Temple and Schur bounds for Fe₄ as a sulfide-bridged cubane

All 4 sites are Fe²⁺ (s = 2). H = Σ J Sᵢ·Sⱼ over 6 bonds (model values, cm⁻¹):
J = 100 on 1–2, 1–3, 2–3, 3–4
J = 90 on 1–4
J = 70 on 2–4
Bound E(S), the lowest energy of total spin S, and find the ground state's spin.

Bounds are rounded outwards (lower ones down, upper ones up), and the squared elements w and the terms of Schur's sum are rounded up. Errors and differences come from the printed numbers.

With S(…) summing spins, H is H₀ = 70 S₂·S₄ + 90 S₁·S(2,4) + 100 S(1,2,4)·S₃ plus V = 10 S₁·S₂. If S(2,4) and S(1,2,4) have spins a and b, H₀ has Kambe's levels ε = −10 a(a+1) − 5 b(b+1) + 50 S(S+1) − 990. Also 10 S₁·S₂ ≥ −10×2×(2 + 1) = −60.

By Weyl, a sector's nth level is at least its nth ε − 60; ρ is this bound for n = 2. Its first Kambe state has ⟨H⟩ = η ≥ E, where each bond of V adds J × projection factors × the dot product of the groups it joins. V's squared elements w to other states follow from 6j symbols, and only nonzero ones are listed. Temple gives E ≥ η − Σw/(ρ − η) if η < ρ. The Schur complement gives E ≥ L if L < ρ and Σ w/(ε − 60 − L) ≤ η − L.

S = 0, 5 multiplets: (a, b) = (4, 2) at ε = −1220, (3, 2) at −1140, (2, 2) at −1080, (1, 2) at −1040, …
  η = −1220 + 10×(1/2)×(−10) = −1270, and ρ = −1200.
  To (3, 2) at −1140: w = 10²×9/7 < 128.6
  Temple: E ≥ −1270 − 128.6/70 ≥ −1271.84.
  Schur: L = −1271.8 works, as 128.6/71.8 ≤ 1.792 ≤ 1.8.

S = 1, 12 multiplets: (a, b) = (4, 3) at ε = −1150, (4, 2) at −1120, (3, 3) at −1070, (3, 2) at −1040, …
  η = −1150 + 10×(1/2)×(−7) = −1185, and ρ = −1180.
  To (3, 3) at −1070: w = 10²×75/28 < 267.9
  Temple: E ≥ −1185 − 267.9/5 ≥ −1238.58, worse than Weyl's −1210.
  Schur: L = −1189.51 works, as 267.9/59.51 ≤ 4.502 ≤ 4.51.

Diagonalization certifies −1271.29974 ≤ E(0) ≤ −1271.29973. Errors from that upper end, relative to η − E ≈ −1270 + 1271.29973 = 1.29973, with Schur and Ritz keeping the lowest Kambe states exactly:
  Weyl: ≥ −1280 (669%)
  Temple: ≥ −1271.84 (42%)
  1 state: ≥ −1271.8 (38%), ≤ −1270 (100%)
  2 states: ≥ −1271.3096 (0.76%), ≤ −1271.269 (2.4%)
  3 states: ≥ −1271.29991 (0.014%), ≤ −1271.29915 (0.045%)
Second-order perturbation theory, −1270 − 128.6/80 ≈ −1271.61, is too low by 24% of η − E.

For other spins Weyl gives E(2) ≥ −1050 from (4, 4), E(3) ≥ −800 from (4, 5), E(4) ≥ −460 from (4, 6), and no less for the rest. So S = 0 is lowest, by between −1189.51 + 1271.29973 = 81.78973 and −1185 + 1271.29974 = 86.29974 cm⁻¹.